Using the spin of an open shell in a 2-RDM bound: 7 electrons in 6 orbitals of HC≡C···F···NH₂ with F 2.53 Å from C2 and 1.38 Å from N

The reacting complex HC≡C···F···NH₂, with F 2.53 Å from C2 and 1.38 Å from N, in a straight line. Its heavy atoms lie in the xy plane. Bond lengths in Å: C2–C3 1.19. We keep 7 electrons in 6 atom-centred combinations of ROHF/6-31G* orbitals of the doublet, and freeze the other 24. They are 1 = p(F), 2 = p(C2), 3 = p(C3), 4 = pz(C2), 5 = pz(C3), 6 = sp(C2).

H = Σ h_pq E_pq + ½ Σ (pq|rs)(E_pq E_rs − δ_qr E_ps), where E_pq = a_p†a_q + b_p†b_q, and a and b annihilate up and down electrons. Our bounds are for this finite model, defined by these rounded integrals, with h_pq = h_qp, (pq|rs) = (qp|rs) = (rs|pq) and all others zero. All energies are in millihartree.
h11 = −2476, h22 = −2519, h33 = −2183, h44 = −2518, h55 = −2183, h66 = −2702, h12 = −1, h16 = 1, h23 = −161, h26 = 2, h36 = −1, h45 = −161
(11|11) = 916, (11|22) = 202, (11|33) = 139, (11|44) = 202, (11|55) = 139, (11|66) = 244, (22|22) = 634, (22|33) = 359, (22|44) = 568, (22|55) = 349, (22|66) = 566, (33|33) = 628, (33|44) = 349, (33|55) = 562, (33|66) = 318, (44|44) = 634, (44|55) = 359, (44|66) = 566, (55|55) = 627, (55|66) = 318, (66|66) = 671
(16|16) = 1, (23|23) = 7, (24|24) = 33, (25|25) = 1, (26|26) = 63, (34|34) = 1, (35|35) = 33, (36|36) = 8, (45|45) = 7, (46|46) = 63, (56|56) = 8
(11|12) = −5, (11|13) = 2, (11|23) = −3, (11|45) = −3, (22|12) = −1, (22|23) = −7, (22|45) = −7, (33|12) = −1, (33|23) = −7, (33|45) = −7, (44|12) = −1, (44|23) = −7, (44|45) = −7, (55|12) = −1, (55|23) = −7, (55|45) = −7, (66|23) = −17, (66|45) = −17
(23|45) = 5, (24|35) = 5, (25|34) = 1, (26|36) = −10, (46|56) = −10

How cheaply can we narrow the window on the energy E of the lowest doublet, and how much comes from its spin alone? The variational 2-RDM (two-electron reduced density matrix) lower bound, or bootstrap, is a semidefinite program. Its unknowns are the one- and two-body moments (expectation values), and it minimizes ⟨H⟩ under conditions that the true state meets. The moments that it finds, the minimizer, need not be those of any state. They can be taken real, and averaged over spin rotations and the changes of orbitals' signs that leave H unchanged. For an open shell, averaging over rotations makes the program smaller but the bound weaker. We start with the sum rules ⟨N⟩ = 7, ⟨E_pq N⟩ = 7⟨E_pq⟩ and ⟨S²⟩ = ¾, and with ⟨O†O⟩ ≥ 0 for every O that removes two electrons (the P condition), adds two (Q) or moves one (G). Our plan from the start is to take the state with Sz = S in place of the average over rotations. In the first step we compare that with some cheap conditions, and then we set a target for the gap. At each later step we try further conditions, going on to larger ones, up to a limit, if none gains much. We shortlist them by their results, and from that list keep the cheapest that meets the target, or else the cheapest that gains at least three quarters as much as the best.

For orbital 1, say, α1 = a1†a1, β1 = b1†b1, α1′ = 1 − α1, n1 = E11, q1 = n1 − 1, S1 is its spin, and s1 projects on single occupation. A configuration lists the number of electrons in each orbital. The upper bound comes from a trial state, here the lowest doublet eigenvector, at −10658.189. Its main configurations, with their weights rounded down, are 211111 42.0%, 211021 11.3%, 202111 11.2%, 220111 10.1%, 211201 10.1%, 220021 6.2%. Numbers are computed in floating point unless they are called proved. Proved bounds are rounded outwards. Unproved energies and gains can be off by 1 in their last digit, as we round them so that they add up. Working uses the printed numbers, an expectation value given without working uses the unrounded moments, and a 0 may be a small number rounded.

Step 1. P, Q and G give −10669.925, which leaves a gap of 11.736. We show a few of the moments, rounded, in units of 10⁻⁴. We mostly pick ones that differ a lot from the trial state's, or that a test below depends on.
moment | meaning | trial state | minimizer
s6 | sp(C2) singly occupied | 10000 | 9830
S2·S3 | spin correlation of p(C2) and p(C3) | −4601 | −4788
S2·S6 | spin correlation of p(C2) and sp(C2) | 728 | 1002
S4·S5 | spin correlation of pz(C2) and pz(C3) | −4600 | −4787
S4·S6 | spin correlation of pz(C2) and sp(C2) | 728 | 1001
E64² | a pair from pz(C2) to sp(C2) | 0 | −85
E32E54 | electrons from p(C2) to p(C3) and from pz(C2) to pz(C3) | 7097 | 6438
Against the trial state, the minimizer changes the terms of H that move no electrons by −21.84. Among the others, it saves most on moving two electrons from p(C2) and pz(C2) to p(C3) and pz(C3) (−0.57), then a pair from pz(C2) to sp(C2) (−0.53), then a pair from p(C2) to sp(C2) (−0.52).

To find the numbered tests, we scan thousands of simple inequalities and equations at the minimizer, and pick a few that it breaks, favouring short ones with a large estimated gain.

Erdahl's T1 condition is ⟨O†O + OO†⟩ ≥ 0 for any sum O of products of three annihilators. The three-body terms cancel.
(1) This tests the spins and occupations of pz(C2), pz(C3) and sp(C2) with the T1 operators u = a4a5b6 and v = b4a5a6, writing (u,v) for ⟨u†v + vu†⟩.
(u,u) = ⟨α4α5β6 + α4′α5′β6′⟩ = ⟨¼ + ¼ q4q5 + ¼ q4q6 + ¼ q5q6 + ⅓ S4·S5 − ⅓ S4·S6 − ⅓ S5·S6⟩ = 2500 + ¼(−3466) + ¼(−73) + ¼(−12) + ⅓(−4787) − ⅓(1001) − ⅓(−990) ≈ 12.9
(v,v) = ⟨β4α5α6 + β4′α5′α6′⟩ = ⟨¼ + ¼ q4q5 + ¼ q4q6 + ¼ q5q6 − ⅓ S4·S5 − ⅓ S4·S6 + ⅓ S5·S6⟩ = 2500 + ¼(−3466) + ¼(−73) + ¼(−12) − ⅓(−4787) − ⅓(1001) + ⅓(−990) ≈ 2544
(u,v) = ⟨−a4†b6†b4a6⟩ = ⟨⅔ S4·S6⟩ = ⅔(1001) ≈ 667
For O = 4u − v, (O,O) = 16(12.9) + 2544 − 8(667) ≈ −2586, which is impossible. The trial state gives 308.

(2) W = 5 S4·S5 − 3 S4·S6 vanishes unless pz(C2) has an unpaired electron. If only orbital 5 has one too, W ≥ −15/4, and if only 6 has, W ≥ −¾. If both have, W is ½ in the quartet and −4 or 3 in the doublets. So W ≥ −4 s4.
⟨4 s4 + 5 S4·S5 − 3 S4·S6⟩ = 4(6497) + 5(−4787) − 3(1001) = −950, which is impossible. The trial state gives 211. Mixing in 950/1161 ≈ 82% of the trial state would repair it, so alone it can close at most that much of the gap.

T2 is like T1, but for products of a creator followed by two annihilators.
(3) This tests the spins and occupations of p(C2), p(C3) and sp(C2) with the T2 operators u = a6†a2a3, v = b6†b2a3 and w = b6†a2b3.
(u,u) = ⟨α2α3α6′ + α2′α3′α6⟩ = ⟨¼ + ¼ q2q3 − ¼ q2q6 − ¼ q3q6 + ⅓ S2·S3 − ⅓ S2·S6 − ⅓ S3·S6⟩ = 2500 + ¼(−3462) − ¼(−72) − ¼(−13) + ⅓(−4788) − ⅓(1002) − ⅓(−991) ≈ 56
(v,v) = ⟨β2α3β6′ + β2′α3′β6⟩ = ⟨¼ + ¼ q2q3 − ¼ q2q6 − ¼ q3q6 − ⅓ S2·S3 − ⅓ S2·S6 + ⅓ S3·S6⟩ = 2500 + ¼(−3462) − ¼(−72) − ¼(−13) − ⅓(−4788) − ⅓(1002) + ⅓(−991) ≈ 2587
(w,w) = ⟨α2β3β6′ + α2′β3′β6⟩ = ⟨¼ + ¼ q2q3 − ¼ q2q6 − ¼ q3q6 − ⅓ S2·S3 + ⅓ S2·S6 − ⅓ S3·S6⟩ = 2500 + ¼(−3462) − ¼(−72) − ¼(−13) − ⅓(−4788) + ⅓(1002) − ⅓(−991) ≈ 3916
(u,v) = ⟨a2†b6†b2a6⟩ = ⟨−⅔ S2·S6⟩ = −⅔(1002) = −668
(u,w) = ⟨a3†b6†b3a6⟩ = ⟨−⅔ S3·S6⟩ = −⅔(−991) ≈ 661
(v,w) = ⟨−a2†b3†b2a3⟩ = ⟨⅔ S2·S3⟩ = ⅔(−4788) = −3192
For O = 3u + 2v + w, (O,O) = 9(56) + 4(2587) + 3916 + 12(−668) + 6(661) + 4(−3192) = −2050, which is impossible. The trial state gives 273.

T2′ extends T2 by letting each of its two squares add its own single annihilators, on any of the same orbitals, to O. Braces limit O to some orbitals. Three sets in braces give the orbitals for each of O's three factors. Doublet or quartet limits O to that spin. We can ask that a few orbitals have a positive reduced density matrix, with only the electron numbers and spins that the other orbitals can complete. Its higher moments are new unknowns, shared with any other condition on those orbitals.
A condition's cost is its number of Lagrange multipliers: one for an equation or inequality, and r(r + 1)/2 for each spin block with r rows, which makes 2034 for P, Q and G. Its least eigenvalue is that of its matrix at the current minimizer, in the moments' units, with a row for each distinct product of operators. Its gain is the rise in the bound when we add it and solve again. A density matrix has a row for each allowed state. Higher moments are chosen to make the least eigenvalue as large as possible, even where kept conditions share them.
Instead of averaging over rotations, we can take the member |ψ⟩ of the multiplet with Sz = S. Its up and down moments are then separate unknowns, the sum rules say that N↑ − 4, N↓ − 3 and S₊ = Σ a_p†b_p annihilate it, and each block has one change in Sz instead of one spin.
To search for good orbitals for a type of condition, we estimate the gains of many choices, solve with up to three of the most promising, and list the best. Other candidates may just take the orbitals of a numbered test. In all we solve with 16 conditions, and list 10.
condition | cost | least eigenvalue | gain
(2) alone | 1 | – | 0.916
T1 on {4,5,6} | 37 | −191 | 3.522
density matrix of {2,3,6} | 104 | −18 | 3.606
(3) for every choice of orbitals | 120 | – | 1.014
(1) for every choice of orbitals | 120 | – | 5.746
quartet T1 | 210 | −2.9 | 0.009
T2 on {4,5,6}†{4,6}{5,6} | 276 | −235 | 2.929
quartet T2 on {2,3,4,5} | 300 | −44 | 1.437
T2′ on {4,5,6} | 606 | −237 | 3.047
P, Q and G for Sz = S | 5772 | – | 8.394
Taking Sz = S gains most in this table, but we put a low cap on the others' cost. Adding all of T1 instead would gain 9.349 at a cost of 2695. As planned, we take Sz = S from now on, and the gap falls to 3.342. We set a target of 0.4.

Step 2. The unit is now 10⁻⁵.
moment | meaning | trial state | minimizer
s5 | pz(C3) singly occupied | 63480 | 64371
s6 | sp(C2) singly occupied | 99997 | 99077
α2 − β2 | spin density of p(C2) | 11424 | 12985
α4 − β4 | spin density of pz(C2) | 11406 | 12962
E64² | a pair from pz(C2) to sp(C2) | 0 | −463

(4) X = −q4 − q5, or 2 less the electrons in pz(C2) and pz(C3), takes integer values, so X² ≥ X.
⟨X⟩ = ⟨−q4 − q5⟩ = −(−1927) − 1499 = 428
⟨X²⟩ = ⟨4 − 3 α4 − 3 β4 − 3 α5 − 3 β5 + 2 α4β4 + 2 α4α5 + 2 β4α5 + 2 α4β5 + 2 β4β5 + 2 α5β5⟩ = 400000 − 3(55518) − 3(42555) − 3(45469) − 3(56030) + 2(16944) + 2(1062) + 2(25542) + 2(37321) + 2(50) + 2(18564) = 250
⟨½X(X − 1)⟩ = ½(250) − ½(428) = −89, which is impossible. The trial state gives 125. So alone it can close at most 89/214 ≈ 42% of the gap.

(5) In a doublet, the spins of pz(C3) and sp(C2) are correlated equally along every axis, since 3 S5z S6z − S5·S6 has spin 2, which can't couple ½ to ½.
⟨3 S5z S6z − S5·S6⟩ = ⟨½ α5α6 − ½ β5α6 − ½ α5β6 + a5†b6†b5a6 + ½ β5β6⟩ = ½(43774) − ½(55780) − ½(2254) + 6219 + ½(529) = −646.5, which is impossible.

Spin-resolved P, Q and G count only the part of O|ψ⟩ whose spin equals its Sz = M ≥ 0. With O′ = [S₊, O] and O″ = [S₊, O′], its squared norm is ⟨O†O⟩ − ⟨O′†O′⟩/(2M + 2) + ⟨O″†O″⟩/(2(2M + 2)(2M + 3)). The quadrupole sum rules say that all two-body operators of spin 2 have zero expectation in a doublet.
We solve with 15 conditions, and list 11.
condition | cost | least eigenvalue | gain
(4) alone | 1 | – | 0.028
density matrix of {4,5} | 26 | – | 0.055
quadrupole sum rules | 120 | – | 0.648
T2 on {2,3}†{6}{4,5} | 176 | −1149 | 0.497
T2′ on {4,5} | 216 | −49 | 0.004
density matrix of {4,5,6} | 218 | – | 0.381
T1 on {6}{3,5,6}{1,2,4,6} | 594 | −562 | 0.746
density matrices of {2,3,6}, {2,4,6} and {4,5,6} | 654 | – | 0.846
spin-resolved Q | 786 | −397 | 0.082
spin-resolved P | 786 | −489 | 0.120
spin-resolved G | 3294 | −730 | 0.606
We keep the quadrupole sum rules, and the gap falls to 2.694.

Step 3. The unit is now 10⁻⁴.
moment | meaning | trial state | minimizer
s3 | p(C3) singly occupied | 6351 | 6419
s5 | pz(C3) singly occupied | 6348 | 6415
s6 | sp(C2) singly occupied | 10000 | 9930
α2 − β2 | spin density of p(C2) | 1142 | 1208
α6 − β6 | spin density of sp(C2) | 9658 | 9565

(6) X = α4 + α5 + β5 − 1 takes integer values, so X(X − 1) ≥ 0.
⟨½X(X − 1)⟩ = ⟨1 − α4 − α5 − β5 + α4α5 + α4β5 + α5β5⟩ = 10000 − 5513 − 4581 − 5570 + 104 + 3686 + 1868 = −6, which is impossible. The trial state gives 6.3.

(7) This tests the amplitude for moving an electron from p(C2) to p(C3) with the T1 operators u = a2a3b3, v = a2a6b6 and w = a3a6b6.
(u,u) = ⟨α2α3β3 + α2′α3′β3′⟩ = ⟨1 − α2 − α3 − β3 + α2α3 + α2β3 + α3β3⟩ = −6, which is already impossible
(v,v) = ⟨α2α6β6 + α2′α6′β6′⟩ = ⟨1 − α2 − α6 − β6 + α2α6 + α2β6 + α6β6⟩ = 29
(w,w) = ⟨α3α6β6 + α3′α6′β6′⟩ = ⟨1 − α3 − α6 − β6 + α3α6 + α3β6 + α6β6⟩ = 38
(u,v) = ⟨a6†b6†b3a3⟩ = 6
(u,w) = ⟨−a6†b6†b3a2⟩ = −13
(v,w) = ⟨−a3†a2 + a3†a2α6 + a3†a2β6⟩ = 37
For O = 2u − v + w, (O,O) = 4(−6) + 29 + 38 − 4(6) + 4(−13) − 2(37) = −107, which is impossible. The trial state gives 27.2.

We solve with 14 conditions, and list 11.
condition | cost | least eigenvalue | gain
(6) for every choice of orbitals | 30 | – | 0.017
T2 on {2,3}†{4,5}{4,5} | 116 | −28 | 0.158
(7) for every choice of orbitals | 120 | – | 0.114
T2′ on {1,2} | 216 | 0 | 0.000
density matrix of {4,5,6} | 218 | – | 0.109
T1 on {2,5}{2,3,4}{3,4,5} | 526 | −23 | 0.560
density matrices of {2,3,5}, {2,3,6} and {4,5,6} | 654 | – | 1.183
density matrices of {2,3,6}, {2,4,6} and {4,5,6} | 654 | – | 0.334
spin-resolved Q | 786 | −0.02 | 0.001
spin-resolved P | 786 | 0 | 0.000
spin-resolved G | 3294 | −5.9 | 0.193
The last addition has cut the gain of spin-resolved Q from 0.082 to 0.001. We keep the density matrices of {2,3,5}, {2,3,6} and {4,5,6}, and the gap falls to 1.511.

Step 4.
moment | meaning | trial state | minimizer
s4 | pz(C2) singly occupied | 6348 | 6414
s6 | sp(C2) singly occupied | 10000 | 9982
α4 − β4 | spin density of pz(C2) | 1141 | 1185
α6 − β6 | spin density of sp(C2) | 9658 | 9623
E32E54 | electrons from p(C2) to p(C3) and from pz(C2) to pz(C3) | 7097 | 6946
Against the trial state, the minimizer changes the terms of H that move no electrons by −3.96. Among the others, it saves most on moving two electrons from p(C2) and pz(C2) to p(C3) and pz(C3) (−0.13), then a pair from p(C2) to pz(C2) (−0.10), then an electron from p(F) to p(C2) (−0.07).

(8) This tests the amplitude for moving an electron from pz(C2) to pz(C3) with the T1 operators u = a4b4b5, v = b4a5b5, w = b2b3a4 and x = b2b3a5.
(u,u) = ⟨α4β4β5 + α4′β4′β5′⟩ = ⟨1 − α4 − β4 − β5 + α4β4 + α4β5 + β4β5⟩ = 11
(v,v) = ⟨β4α5β5 + β4′α5′β5′⟩ = ⟨1 − β4 − α5 − β5 + β4α5 + β4β5 + α5β5⟩ = 10
(w,w) = ⟨β2β3α4 + β2′β3′α4′⟩ = ⟨1 − β2 − β3 − α4 + β2β3 + β2α4 + β3α4⟩ = 67
(x,x) = ⟨β2β3α5 + β2′β3′α5′⟩ = ⟨1 − β2 − β3 − α5 + β2β3 + β2α5 + β3α5⟩ = 67
(u,v) = ⟨a5†a4 − a5†a4β4 − a5†a4β5⟩ = 10
(u,w) = ⟨b4†b5†b3b2⟩ = −12
(u,x) = 0
(v,w) = 0
(v,x) = ⟨−b4†b5†b3b2⟩ = 12
(w,x) = ⟨−a5†a4 + a5†a4β2 + a5†a4β3⟩ = −37
For O = 3u − 3v + w + x, (O,O) = 9(11) + 9(10) + 67 + 67 − 18(10) + 6(−12) + 6(0) − 6(0) − 6(12) + 2(−37) = −75, which is impossible. The trial state gives 23.3.

We solve with 14 conditions, and list 11.
condition | cost | least eigenvalue | gain
(8) with any coefficients | 10 | −3.8 | 0.025
T2 on {2,3}†{4,5}{4,5} | 116 | −14 | 0.068
T2′ on {1,2} | 216 | 0 | 0.000
density matrix of {3,4,5} | 218 | – | 0.956
T1 on {2,4}{3,5}{4,5} | 292 | −12 | 0.152
T1 on {3,4}{4,5}{2,3,5} | 400 | −15 | 0.318
T1 on {2,5}{2,3,4}{3,4,5} | 526 | −19 | 0.354
density matrices of {2,3,4}, {2,4,5} and {3,4,5} | 654 | – | 1.267
spin-resolved P | 786 | −8.0 | 0.014
spin-resolved Q | 786 | −5.7 | 0.015
spin-resolved G | 3294 | −12 | 0.153
We keep the density matrices of {2,3,4}, {2,4,5} and {3,4,5}, and the gap falls to 0.244.

That meets the target. All three spin-resolved conditions and the quadrupole sum rules, in place of our additions, would leave 2.496. Leaving out each addition in turn would lose 0.126, 1.049 and 1.267. So the quadrupole sum rules, the costliest that the target can spare, could now be dropped, which would save 120 and leave a gap of 0.370. For comparison, P, Q and G for Sz = S would leave 1.598 with all of T1 at a cost of 8610, or 0.574 with all of T2′ at a cost of 109632.

For the conditions that we kept, the Lagrange multipliers write H as a constant plus terms with nonnegative expectation values (a sum-of-squares certificate, too long to print). Rounding them and the trial state, checking in exact arithmetic and rounding the result outwards proves −10658.434 ≤ E ≤ −10658.189.
Evaluating the certificate in the trial state shows where the remaining gap is, rounded so as to add up: 0.014 in P, 0.017 in Q, 0.107 in G, 0.060 in the density matrices of {2,3,5}, {2,3,6} and {4,5,6} and 0.046 in the density matrices of {2,3,4}, {2,4,5} and {3,4,5}. The other condition has under 0.001.